Energy bounds for the spin-½ XXZ chain with Fibonacci bonds

An infinite chain has spins Sₙ of length ½ (ħ = 1). A bond of type A adds 0.5 (SˣₙSˣₙ₊₁ + SʸₙSʸₙ₊₁) + SᶻₙSᶻₙ₊₁ to H, and one of type B adds SˣₙSˣₙ₊₁ + SʸₙSʸₙ₊₁ + 2 SᶻₙSᶻₙ₊₁. The letters are those of the infinite word that A → AB, B → A generates. Bound the ground-state energy per site, e.

Bounds are rounded outwards (lower ones down, upper ones up). Gaps come from the printed bounds.

The word begins ABAABABAABAABABAABABAABA. The letter counts transform by [[1, 1], [1, 0]], with leading eigenvalue (1 + √5)/2, so A and B have frequencies (−1 + √5)/2 and (3 − √5)/2. Counting longer words in the substituted ones gives theirs likewise. Share each term equally among the windows of three spins that hold it. H is the sum of the windows' operators, so e is at least the mean of their lowest levels.

bonds | frequency | operator | lowest level
AA | −2 + √5 | 0.25 (Sˣ₁Sˣ₂ + Sʸ₁Sʸ₂) + 0.5 Sᶻ₁Sᶻ₂ + 0.25 (Sˣ₂Sˣ₃ + Sʸ₂Sʸ₃) + 0.5 Sᶻ₂Sᶻ₃ | −(1 + √3)/8 ≈ −0.3415
AB | (3 − √5)/2 | 0.25 (Sˣ₁Sˣ₂ + Sʸ₁Sʸ₂) + 0.5 Sᶻ₁Sᶻ₂ + 0.5 (Sˣ₂Sˣ₃ + Sʸ₂Sʸ₃) + Sᶻ₂Sᶻ₃ | −(3 + √33)/16 ≈ −0.5465
BA | (3 − √5)/2 | 0.5 (Sˣ₁Sˣ₂ + Sʸ₁Sʸ₂) + Sᶻ₁Sᶻ₂ + 0.25 (Sˣ₂Sˣ₃ + Sʸ₂Sʸ₃) + 0.5 Sᶻ₂Sᶻ₃ | −(3 + √33)/16 ≈ −0.5465

So e ≥ −0.4982.

On four spins equal shares give −0.5190. Shares may depend on the word, if they still add up along the chain. These optimized and rounded ones do better:

bonds | frequency | operator | lowest level
AAB | −2 + √5 | 0.5 (Sˣ₂Sˣ₃ + Sʸ₂Sʸ₃) + Sᶻ₂Sᶻ₃ + 0.5 (Sˣ₃Sˣ₄ + Sʸ₃Sʸ₄) + Sᶻ₃Sᶻ₄ | −(1 + √3)/4 ≈ −0.6830
ABA | (3 − √5)/2 | 0 | 0
BAA | −2 + √5 | 0.5 (Sˣ₁Sˣ₂ + Sʸ₁Sʸ₂) + Sᶻ₁Sᶻ₂ + 0.5 (Sˣ₂Sˣ₃ + Sʸ₂Sʸ₃) + Sᶻ₂Sᶻ₃ | −(1 + √3)/4 ≈ −0.6830
BAB | (7 − 3√5)/2 | 0.5 (Sˣ₁Sˣ₂ + Sʸ₁Sʸ₂) + Sᶻ₁Sᶻ₂ + 0.5 (Sˣ₂Sˣ₃ + Sʸ₂Sʸ₃) + Sᶻ₂Sᶻ₃ + 0.5 (Sˣ₃Sˣ₄ + Sʸ₃Sʸ₄) + Sᶻ₃Sᶻ₄ | −(3 + √33)/8 ≈ −1.0931

So e ≥ −0.4820.

On five spins equal shares give −0.4831. These optimized and rounded ones do better:

bonds | frequency | operator | lowest level
AABA | −2 + √5 | 0.05 (Sˣ₁Sˣ₂ + Sʸ₁Sʸ₂) + 0.05 Sᶻ₁Sᶻ₂ + 0.15 (Sˣ₂Sˣ₃ + Sʸ₂Sʸ₃) + 0.3 Sᶻ₂Sᶻ₃ + 0.3 (Sˣ₃Sˣ₄ + Sʸ₃Sʸ₄) + 0.65 Sᶻ₃Sᶻ₄ + 0.1 (Sˣ₄Sˣ₅ + Sʸ₄Sʸ₅) + 0.2 Sᶻ₄Sᶻ₅ | −0.3993
ABAA | −2 + √5 | 0.1 (Sˣ₁Sˣ₂ + Sʸ₁Sʸ₂) + 0.2 Sᶻ₁Sᶻ₂ + 0.3 (Sˣ₂Sˣ₃ + Sʸ₂Sʸ₃) + 0.65 Sᶻ₂Sᶻ₃ + 0.15 (Sˣ₃Sˣ₄ + Sʸ₃Sʸ₄) + 0.3 Sᶻ₃Sᶻ₄ + 0.05 (Sˣ₄Sˣ₅ + Sʸ₄Sʸ₅) + 0.05 Sᶻ₄Sᶻ₅ | −0.3993
ABAB | (7 − 3√5)/2 | 0.1 (Sˣ₁Sˣ₂ + Sʸ₁Sʸ₂) + 0.2 Sᶻ₁Sᶻ₂ + 0.4 (Sˣ₂Sˣ₃ + Sʸ₂Sʸ₃) + 0.9 Sᶻ₂Sᶻ₃ + 0.15 (Sˣ₃Sˣ₄ + Sʸ₃Sʸ₄) + 0.3 Sᶻ₃Sᶻ₄ + 0.1 (Sˣ₄Sˣ₅ + Sʸ₄Sʸ₅) + 0.1 Sᶻ₄Sᶻ₅ | −0.5286
BAAB | −2 + √5 | 0.2 (Sˣ₁Sˣ₂ + Sʸ₁Sʸ₂) + 0.35 Sᶻ₁Sᶻ₂ + 0.2 (Sˣ₂Sˣ₃ + Sʸ₂Sʸ₃) + 0.45 Sᶻ₂Sᶻ₃ + 0.2 (Sˣ₃Sˣ₄ + Sʸ₃Sʸ₄) + 0.45 Sᶻ₃Sᶻ₄ + 0.2 (Sˣ₄Sˣ₅ + Sʸ₄Sʸ₅) + 0.35 Sᶻ₄Sᶻ₅ | −0.5240
BABA | (7 − 3√5)/2 | 0.1 (Sˣ₁Sˣ₂ + Sʸ₁Sʸ₂) + 0.1 Sᶻ₁Sᶻ₂ + 0.15 (Sˣ₂Sˣ₃ + Sʸ₂Sʸ₃) + 0.3 Sᶻ₂Sᶻ₃ + 0.4 (Sˣ₃Sˣ₄ + Sʸ₃Sʸ₄) + 0.9 Sᶻ₃Sᶻ₄ + 0.1 (Sˣ₄Sˣ₅ + Sʸ₄Sʸ₅) + 0.2 Sᶻ₄Sᶻ₅ | −0.5286

So e ≥ −0.4665.

From above, cut the chain into blocks in symmetrized ground states, so that cut bonds average to zero. For example, open blocks have ground energies −0.500 for A, −1.000 for B, −1.561 for AAB, −1.366 for ABA and −2.045 for BAB. Optimized cuts give e ≤ −0.381 for blocks of up to 2 spins, −0.424 for 4, −0.433 for 6, −0.438 for 8, −0.438 for 10, −0.440 for 12 and −0.442 for 14. With up to six, the main blocks are BAABA (33% of the spins), BAAB (28%) and ABAAB (21%). After 15 substitutions A and B become blocks of 1597 and 987 spins that tile the chain with the frequencies of A and B. On them, matrix-product states of bond dimension 16 have energies of at most −718.062 and −444.033, so the mean energy over the mean length gives e ≤ −0.4497.

In the optimized lower bounds below, each window may pass to the next any operator on their common spins, which can beat the shares printed above. A gap is the distance to −0.4497, as a fraction of |e| ≈ 0.4497.

spins | words | equal shares | gap | optimized | gap | time
3 | 3 | −0.4982 | 11% | −0.4982 | 11% | 0.1 s
4 | 4 | −0.5190 | 15% | −0.4820 | 7.2% | 0.3 s
5 | 5 | −0.4831 | 7.4% | −0.466 | 3.6% | 0.4 s
6 | 6 | −0.489 | 8.7% | −0.4590 | 2.1% | 1 s
7 | 7 | −0.475 | 5.6% | −0.4555 | 1.3% | 7 s

Hence −0.4555 ≤ e ≤ −0.4497. The lower bound comes from the optimized windows of seven spins in this table, by a separate certificate that is not printed.